Lowest level of a quantum-well structure with 350 meV barriers

In this cross-section the outer rectangles reach to infinity. The inner columns are 5, 5 and 6 nm wide, and the inner rows, from the top, 5 and 3 nm high.

  1   [2]   3    4    5
 [6]  [7]  [8]   9   10
 11  [12] [13] [14]  15
 16  [17]  18  [19]  20

Brackets mark the well material, with V = 0 and effective mass m = 0.067. Elsewhere V = 350 meV and m = 0.1. Bound the lowest level E of −∇·c∇ + V in the plane, where c = (38.1/m) meV·nm², and its binding energy below the continuum of the quantum wells. Then bound the probabilities of some well-occupied rectangles.

Bounds, including those on the binding energy and probabilities, are rounded outwards (lower ones down, upper ones up). Gaps, binding energies and the probabilities' ranges come from the printed bounds.

In meV and nm, c = 568.7 in the well and 381.0 outside. Motion along any one column or row costs at least that line's one-dimensional lowest level ε.

line | well widths | ε ≥
column 1, 6, 11, 16 | 5 nm | 84.8
column 2, 7, 12, 17 | unbounded | 0
column 3, 8, 13, 18 | 8 nm | 45.3
column 4, 9, 14, 19 | unbounded | 0
column 5, 10, 15, 20 | no well | 350
row 1, 2, 3, 4, 5 | 5 nm | 84.8
row 6, 7, 8, 9, 10 | unbounded | 0
row 11, 12, 13, 14, 15 | 16 nm | 15.3
row 16, 17, 18, 19, 20 | 5 nm and 6 nm | 67.3

The outermost lines put the continuum's edge between 67.382 and 67.383. With ε as the potential along the other axis, and the smaller c throughout, the adiabatic bound is E ≥ 27.9 by columns and 27.3 by rows. Hard walls around a 10×8 nm rectangle give E ≤ 568.7×41π²/1600 ≤ 143.9, too high to show binding.

Hersch's method gives each shared border its own number p, and adds p∫ψ² over that border to the energy on one side and −p∫ψ² on the other, which changes nothing in total. Each rectangle then separates into intervals with these Robin coefficients at their ends (c∂ψ/∂n + pψ = 0), and E is at least the lowest rectangle's level. The table gives each interval's two coefficients and its ground state, with rounded constants and coordinates measured within the rectangle, and adds up the exact levels, each rounded down.

rectangle | x ends: ground state | y ends: ground state | level ≥
1 | (open, −240): exp(0.630x) | (−235, open): exp(−0.617y) | 350 − 151.2 − 145.0 = 53.8
2 | (240, 235): cos(0.350x − 0.88) | (−105, open): exp(−0.185y) | 69.4 − 19.4 = 50.0
3 | (−235, 200): cosh(0.617(5−x) + 1.3) | (−240, open): exp(−0.630y) | 350 − 145.1 − 151.2 = 53.7
4 | (−200, 330): sinh(0.524(6−x) + 0.70) | (−270, open): exp(−0.709y) | 350 − 104.8 − 191.4 = 53.8
5 | (−330, open): exp(−0.866x) | (−65, open): exp(−0.171y) | 350 − 285.9 − 11.1 = 53.0
6 | (open, −105): exp(0.185x) | (245, 235): cos(0.351y − 0.89) | −19.4 + 69.9 = 50.5
7 | (105, 40): cos(0.209x − 0.72) | (45, 105): cos(0.214y − 0.35) | 24.9 + 25.9 = 50.8
8 | (−40, 295): sin(0.173(5−x) + 0.32) | (25, 240): sin(0.245(5−y) + 0.53) | 16.9 + 34.0 = 50.9
9 | (−295, 55): cosh(0.774(6−x) + 0.19) | (−165, 270): sinh(0.430(5−y) + 0.70) | 350 − 228.5 − 70.6 = 50.9
10 | (−55, open): exp(−0.144x) | (−330, 65): cosh(0.866(5−y) + 0.20) | 350 − 8.0 − 286.0 = 56.0
11 | (open, −225): exp(0.591x) | (40, −245): cosh(0.661y + 0.16) | 350 − 132.9 − 166.5 = 50.6
12 | (225, 40): sin(0.254x + 0.57) | (120, −45): cos(0.155y − 0.94) | 36.6 + 13.6 = 50.2
13 | (−40, 105): sin(0.0910(5−x) + 0.46) | (250, −25): sin(0.282y + 0.57) | 4.7 + 45.2 = 49.9
14 | (−105, 370): sinh(0.150(6−x) + 0.23) | (60, 165): cos(0.338y − 0.30) | −12.9 + 64.8 = 51.9
15 | (−370, open): exp(−0.971x) | (15, 330): sin(0.409(3−y) + 0.44) | 350 − 359.4 + 63.6 = 54.2
16 | (open, −335): exp(0.879x) | (open, −40): exp(0.105y) | 350 − 294.6 − 4.2 = 51.2
17 | (335, 215): sin(0.364x + 0.55) | (open, −120): exp(0.211y) | 75.4 − 25.4 = 50.0
18 | (−215, −190): cosh(0.597(5−x) − 1.2) | (open, −250): exp(0.656y) | 350 − 135.9 − 164.1 = 50.0
19 | (190, 335): sin(0.316(6−x) + 0.49) | (open, −60): exp(0.106y) | 56.6 − 6.4 = 50.2
20 | (−335, open): exp(−0.879x) | (open, −15): exp(0.0394y) | 350 − 294.6 − 0.6 = 54.8

Hence E ≥ 49.9, set by rectangle 13. Subdividing tightens this. Each row below uses the optimal p on its grid for the lower bound, and Rayleigh–Ritz with piecewise biquadratic functions for the upper one. Those end in exponential tails.

parts per inner side | per open side | numbers p | lower | upper | gap/binding | time
1 | 1 | 31 | 50.64 | 60.85 | 74% | 10 ms
2 | 2 | 142 | 52.72 | 54.15 | 10% | 30 ms
4 | 4 | 604 | 53.36 | 53.71 | 2.6% | 80 ms
8 | 8 | 2488 | 53.580 | 53.666 | 0.63% | 0.4 s
16 | 17 | 10676 | 53.640 | 53.662 | 0.16% | 3.7 s

It binds by 13.720 to 13.743 meV (the table divides by the first), where the adiabatic bound allows 39.5 and the certificate 17.5.

Add a potential ±v where the ground state has probability P. As a trial state it gives E(±v) ≤ E ± vP, so with E ≤ 53.662, Hersch's lower bounds on E(+v) and E(−v) confine P.

place | v | E(+v) ≥ | E(−v) ≥ | proved range of P | best trial state
7 | 5 | 55.105 | 51.992 | 28.8% to 33.4% | 31.2%
8 | 5 | 54.382 | 52.729 | 14.4% to 18.7% | 16.5%
12 | 5 | 54.237 | 52.894 | 11.5% to 15.4% | 13.4%
6 | 5 | 53.989 | 53.122 | 6.5% to 10.8% | 8.6%
the barrier | 5 | 53.811 | 53.344 | 2.9% to 6.4% | 4.7%